Inner projections for a two-electron quantum dot

Two electrons in ℝ² have H = ½(p₁² + p₂² + r₁² + r₂²) + V in oscillator units, with V = 5/r at distance r. In effective atomic units that is ω = 1/25. E is the lowest level with relative angular momentum 1 (a triplet) and an unexcited centre of mass.

Bounds are rounded outwards (lower ones down, upper ones up). Gaps come from the printed numbers.

Write the state as f(r) times the free r exp(−r²/4). On f, H = 3 + K + V, and means ⟨…⟩ have the weight r³ exp(−r²/2). Here Krᵏ = k rᵏ − k(k + 2) rᵏ⁻², so Kr = −3/r + r and Kr² = −8 + 2r². Its levels are 0, 2, 4, 6, … ⟨Krᵏ⟩ = 0 and ⟨r⟩ = μ = (3/2)√(π/2) ≈ 1.879971 give ⟨r⁻¹⟩ = (1/3)μ, ⟨r²⟩ = 4, ⟨r³⟩ = 5μ, ⟨r⁴⟩ = 24 and ⟨r⁵⟩ = 35μ.

Schwarz's inequality gives V ≥ |g⟩⟨g|/⟨g²/V⟩ for any g. Choosing g = (K − ε)f makes this weaker repulsion solvable: it lifts as many of K's levels above ε as the quadratic form G = ⟨fg⟩ + ⟨g²/V⟩ has negative directions. Try f = 1 + (5/3)r, with Kf = −5/r + (5/3)r and 1/V = r/5:
⟨f²⟩ = ⟨1 + (10/3)r + (25/9)r²⟩ = 1 + (10/3)μ + 100/9 = 109/9 + (10/3)μ
⟨f Kf⟩ = ⟨−5/r − 25/3 + (5/3)r + (25/9)r²⟩ = −(5/3)μ − 25/3 + (5/3)μ + 100/9 = 25/9
⟨rf²⟩ = ⟨r + (10/3)r² + (25/9)r³⟩ = μ + 40/3 + (125/9)μ = 40/3 + (134/9)μ
⟨rf Kf⟩ = ⟨−5 − (25/3)r + (5/3)r² + (25/9)r³⟩ = −5 − (25/3)μ + 20/3 + (125/9)μ = 5/3 + (50/9)μ
⟨r(Kf)²⟩ = ⟨25/r − (50/3)r + (25/9)r³⟩ = (25/3)μ − (50/3)μ + (125/9)μ = (50/9)μ.
So G ≈ 4.8666 − 23.222ε + 8.2648ε², negative from 0.228 to 2.582. K's next level is 2, so this proves only E − 3 ≥ 2. This f has the exact cusp, so (K + V)f = 25/3 + (5/3)r, with mean 2.64932 and variance 0.206. Temple's bound would need a mean below the free level 2.

At ε = 2.565, two levels must be lifted:
f = 1 + 0.27r − 0.3r²
g = −0.81/r − 0.165 − 0.42255r + 0.1695r²
⟨fg⟩ ≈ −0.4916
⟨g²/V⟩ ≈ 0.2162;
f = 1 + 1.1r + 0.9r²
g = −3.3/r − 9.765 − 1.7215r − 0.5085r²
⟨fg⟩ ≈ ⟨−3.3/r − 13.395 − 15.433r − 11.1907r² − 2.1087r³ − 0.45765r⁴⟩ ≈ −120.044
⟨g²/V⟩ ≈ ⟨2.178/r + 12.8898 + 21.3434r + 7.3954r² + 2.57891r³ + 0.350153r⁴ + 0.0517145r⁵⟩ ≈ 120.009.
G ≈ [[−0.2754, −0.00527], [−0.00527, −0.035]] is negative definite, so E − 3 ≥ 2.565. Bazley's projection on 1, 2, 4, 8 and 16 of K's eigenfunctions gives 2.000, 2.5637, 2.5644, 2.56524 and 2.56559.

Building f from the first n of 1, r, r², …, with Rayleigh–Ritz in the same, encloses E − 3. Gaps are relative to V's shift of this level, about 2.57.
n | lower | upper | gap | time
2 | 2.46 | 2.60 | 5.4% | 9 ms
3 | 2.56563 | 2.56593 | 0.012% | 10 ms
4 | 2.56579858 | 2.56579920 | 2.4×10⁻⁵% | 9 ms
6 | 2.56579901566 | 2.56579901587 | 8.2×10⁻⁹% | 20 ms
So 5.56579901566 ≤ E ≤ 5.56579901587.